A moment hierarchy for Ni₁₈ as a rectified hexagonal prism

All 18 sites are Ni²⁺ (s = 1). H = Σ J Sᵢ·Sⱼ over 36 bonds (model values, cm⁻¹):
J = 12 on the path 10–11–…–14, 1–2, 1–3, 1–9, 1–10, 2–11, 3–4, 4–5, 4–8, 4–9, 5–7, 6–7, 6–16, 7–8, 7–18, 11–14, 13–15, 13–17, 15–16, 16–17, 16–18
J = −4 on 2–3, 2–14, 3–5, 5–6, 6–15, 8–9, 8–18, 9–10, 10–12, 12–17, 14–15, 17–18
It has 3.9×10⁸ states and 24 site symmetries. Enclose its ground-state energy E₀.

Bounds are rounded outwards (lower ones down, upper ones up). Gaps and percentages come from the printed bounds.

Luttinger–Tisza. As a matrix, J + diag(μ) ⪰ 0 for μ = 48 on {1,4,7,11,13,16} and 32 on {2,3,5,6,8,9,10,12,14,15,17,18}. Then H + ½Σ μSᵢ² is a sum of squares, and E₀ ≥ −½Σ μ s(s+1) = −½(6×48×2 + 12×32×2) ≥ −672.00. With s² instead, unentangled states have ⟨H⟩ ≥ −336.00.

Or split H into solvable pieces and their symmetry images, and add up the minima. S(A) sums the spins on the sites A:
  12 S₁·S(2,3,9,10) ≥ −12×1×(4 + 1) = −60 [6 images]
  −4 S₂·S₃ ≥ −4×1×1 = −4 [12 images]
So E₀ ≥ −6×60 − 12×4 = −408. Luttinger–Tisza's optimum would make 12 S₁·S(2,3,9,10) ≈ −96, below its minimum.

From above, couple spins of sizes a and b to c (a ⊗ b → c), step by step. In a coupled state Sᵢ acts as gᵢS(A) (projection theorem), with g = 1 at first. Joining A to B adds the energy K times the product S(A)·S(B), where K = Σ J gᵢgⱼ over the bonds between them:
  Align S(2,3,9,10) to 4: g = 1/4, inner bonds −2×4×1 = −8.
  Align S(4,11,16) to 3: g = 1/3.
  Align S(5,6,8,18) to 4: g = 1/4, inner bonds −2×4×1 = −8.
  Align S(12,14,15,17) to 4: g = 1/4, inner bonds −2×4×1 = −8.
  S₁ with S(2,3,9,10), 1 ⊗ 4 → 3: product (12 − 2 − 20)/2 = −5, K = 4×12×(1/4) = 12, energy −60; g scales by (2 − 5)/12 = −1/4 and 5/4.
  S(12,14,15,17) with S₁₃, 4 ⊗ 1 → 3: product (12 − 20 − 2)/2 = −5, K = 4×12×(1/4) = 12, energy −60; g scales by (20 − 5)/12 = 5/4 and −1/4.
  S(5,6,8,18) with S₇, 4 ⊗ 1 → 3: product (12 − 20 − 2)/2 = −5, K = 4×12×(1/4) = 12, energy −60; g scales by (20 − 5)/12 = 5/4 and −1/4.
  S(1,2,3,9,10) with S(5,6,7,8,18), 3 ⊗ 3 → 6: product (42 − 12 − 12)/2 = 9, K = −2×4×(5/16)×(5/16) = −25/32, energy −225/32; g scales by 1/2 and 1/2.
  S(1,2,3,5…10,18) with S(12,13,14,15,17), 6 ⊗ 3 → 9: product (90 − 42 − 12)/2 = 18, K = −4×4×(5/32)×(5/16) = −25/32, energy −14.0625; g scales by (42 + 18)/90 = 2/3 and 1/3.
  S(1,2,3,5…10,12,13,14,15,17,18) with S(4,11,16), 9 ⊗ 3 → 6: product (42 − 90 − 12)/2 = −30, K = 12×12×(5/48)×(1/3) = 5, energy −150.
So E₀ ≤ −3×8 − 3×60 − 225/32 − 14.0625 − 150 = −12003/32, with S = 6.

Matrix-product states of spin 6 keeping 10, 30, 100 and 300 multiplets (10 s) certify E₀ ≤ −395.89, −396.80, −396.86 and −396.86. From below, minimize ⟨H⟩ over moments that obey ⟨O†O⟩ ≥ 0 for O in a growing span of operators, and two commutator conditions that any ground state meets. Quadratics are Sᵢ·Sⱼ, Sᵢ×Sⱼ and the symmetric traceless tensors SᵢᵃSⱼᵇ (also with i = j). Gaps are relative to the best trial energy, −396.86:
  the identity and the 18 spins, which is Luttinger–Tisza with the best μ (13 moments, <0.1 s): E₀ ≥ −672.00, gap 69%
  + quadratics on the 36 bonds (148 moments, 0.2 s): E₀ ≥ −409.70, gap 3.2%
  + quadratics on 96 pairs within distance 2 (500 moments, 0.9 s): E₀ ≥ −398.97, gap 0.53%
  + quadratics on all 153 pairs (590 moments, 2 s): E₀ ≥ −398.31, gap 0.37%
  + ⟨[H, Sᵢ·Sⱼ×Sₖ]⟩ = 0 (590 moments, 2 s): E₀ ≥ −398.18, gap 0.33%
  + ⟨[O†, [H, O]]⟩ ≥ 0 (590 moments, 6 s): E₀ ≥ −397.98, gap 0.28%
  + Sᵢ(Sⱼ·Sₖ) and Sᵢ·Sⱼ×Sₖ on connected sites (2903 moments, 25 s): E₀ ≥ −397.00, gap 0.035%
So −22.056 ≤ E₀/18 ≤ −22.047. Entanglement gains at least −336 + 396.86 = 60.86 cm⁻¹, and the enclosure's width, 0.14, is 0.23% of that.

The quadratics gain 273.69 in reaching −398.31. That bound falls to −418.32 (7% of the gain lost) without Sᵢ·Sⱼ, falls to −496.10 (36% of the gain lost) without Sᵢ×Sⱼ and barely changes without the tensors.

Uncertified mean ⟨Sᵢ·Sⱼ⟩ in the last relaxation (trial state in brackets), for 123 of the 153 pairs:
  distance 1: −1.223 (−1.222) on 24 pairs like 1–2, 0.934 (0.934) on 12 pairs like 2–3
  distance 2: 0.871 (0.871) on 6 pairs like 1–4, −0.827 (−0.828) on 24 pairs like 1–5, 0.850 (0.850) on 12 pairs like 2–5, 0.934 (0.934) on 12 pairs like 2–9, 1.000 (1.000) on 6 pairs like 2–10
  distance 3: −0.752 (−0.753) on 24 pairs like 1–6
  distance 4: 0.675 (0.675) on 3 pairs like 1–16
The pieces' gap of 2.8% arises as the trial state's unrounded correlations give 12 S₁·S(2,3,9,10) ≈ −58.7 against −60 and −4 S₂·S₃ ≈ −3.74 against −4.

With ⟨H⟩ at most the trial energy, quadratics and commutators certify that in any ground state ⟨Sᵢ·Sⱼ⟩, averaged over the 12 pairs like 2–3, is in [0.918, 0.945], out of [−2, 1]. Likewise 40.6 ≤ S(S+1) ≤ 43, so the total spin is 6. As no loop is frustrated, Lieb–Mattis agrees.